Four electrons on a sphere around a monopole

Four electrons move on a continuous sphere of radius R = 1 bohr, pierced evenly by one flux quantum (all Landau levels, no Zeeman term). In units of R and ħ²/mR², and with kinetic momenta π, H = Σ½πᵢ² + ΣV over six pairs, with V = 1/r along the chord r. E is the lowest level with S = 1, L = 2.

Bounds are rounded outwards (lower ones down, upper ones up); a tiny safety margin can shift even round values. Gaps come from the printed numbers.

Shells l = 1/2, 3/2, 5/2, 7/2, … have energies 0.25, 1.75, 4.25, 7.75, … This symmetry first occurs in the configuration (1/2)³(3/2), and has 1, 2, 1, 3, 5, 1, 10, … multiplets at kinetic energies 2.5, 4, 5, 5.5, 6.5, 7, 8, … So r ≤ 2 gives E ≥ 2.5 + 6 × 0.5 = 5.5.

In Legendre polynomials 1/r = ΣPₖ and r = 4/3 − (4/5)P₁ − (4/21)P₂ − … By exchange symmetry and angular momentum J, that state and the first of some other symmetries have these numbers of pairs.
pair | J | ⟨1/r⟩ = ⟨P₀⟩ + ⟨P₁⟩ + … | ⟨r⟩ | S = 1, L = 2 | S = 0, L = 2 | S = 1, L = 1 | S = 0, L = 1
(1/2)², antisymmetric | 0 | 1 − 1/3 = 2/3 | 8/5 | 3/2 | 3/2 | 3/2 | 3/2
(1/2)², symmetric | 1 | 1 + 1/9 = 10/9 | 56/45 | 3/2 | 3/2 | 3/2 | 3/2
(1/2)(3/2), antisymmetric | 1 | 1 + 0 − 1/5 = 4/5 | 48/35 | 3/4 | 0 | 5/4 | 3/2
(1/2)(3/2), antisymmetric | 2 | 1 − 4/15 − 1/25 = 52/75 | 272/175 | 7/4 | 3/2 | 5/4 | 0
(1/2)(3/2), symmetric | 1 | 1 − 2/9 + 1/5 = 44/45 | 464/315 | 0 | 3/4 | 1/2 | 1/4
(1/2)(3/2), symmetric | 2 | 1 + 2/5 + 1/25 = 36/25 | 176/175 | 1/2 | 3/4 | 0 | 5/4
For S = 1, L = 2, first order is 2.5 + 1 × (1.0000 + 1.6667 + 0.6000 + 1.2133 + 0.7200), so E ≤ 7.701. Bazley's V ≥ Π(ΠV⁻¹Π)⁻¹Π, with Π projecting on this configuration, puts 1/⟨r⟩ for ⟨1/r⟩, giving 2.5 + 1 × (0.9375 + 1.2054 + 0.5469 + 1.1259 + 0.4972) ≈ 6.813, but the untouched levels start at 4, so only that much is proved.

Projecting V + c on all products under a kinetic cut leaves the others above cut − 6c. For example 1/(V + 2.3) ≈ 0.317 − 0.0664P₁ − 0.0438P₂ − 0.0312P₃ − … Against Rayleigh–Ritz there, relative to the Coulomb shift 4.89:
cut | multiplets | c | lower | upper | gap | time
5.5 | 4 | 0 | 5.500 | 7.598 | 43% | 20 ms
8 | 13 | 0.1 | 7.162 | 7.472 | 6.3% | 40 ms
10 | 30 | 0.4 | 7.213 | 7.443 | 4.7% | 80 ms
12.5 | 62 | 0.8 | 7.262 | 7.416 | 3.1% | 0.17 s
16.5 | 130 | 1.5 | 7.295 | 7.403 | 2.2% | 0.50 s
21.5 | 266 | 2.3 | 7.317 | 7.394 | 1.6% | 2.5 s
At the last cut c = 0 would give 7.285. Altogether 7.317 ≤ E ≤ 7.394. In the trial state's main configurations, the projected (and trial) state has weight 0.942 (0.926) in (1/2)³(3/2), 0.022 (0.027) in (1/2)²(3/2)², 0.014 (0.018) in (1/2)(3/2)³, 0.008 (0.010) in (1/2)²(3/2)(5/2) and 0.008 (0.009) in (1/2)³(5/2), and its pairs average P₁ ≈ −0.161 (−0.166), P₂ ≈ −0.049 (−0.053) and P₃ ≈ −0.003 (−0.005).

The same method encloses those other symmetries' lowest levels.
symmetry | first in | first order | lowest level | against E
S = 0, L = 2 | (1/2)³(3/2) | 2.5 + 1 × (1.0000 + 1.6667 + 1.0400 + 0.7333 + 1.0800) ≈ 8.020 | [7.45, 7.57] | 0.056 to 0.253 above
S = 1, L = 1 | (1/2)³(3/2) | 2.5 + 1 × (1.0000 + 1.6667 + 1.0000 + 0.8667 + 0.4889) ≈ 7.522 | [7.173, 7.248] | 0.069 to 0.221 below
S = 0, L = 1 | (1/2)³(3/2) | 2.5 + 1 × (1.0000 + 1.6667 + 1.2000 + 0.2444 + 1.8000) ≈ 8.411 | [7.84, 8.01] | 0.446 to 0.693 above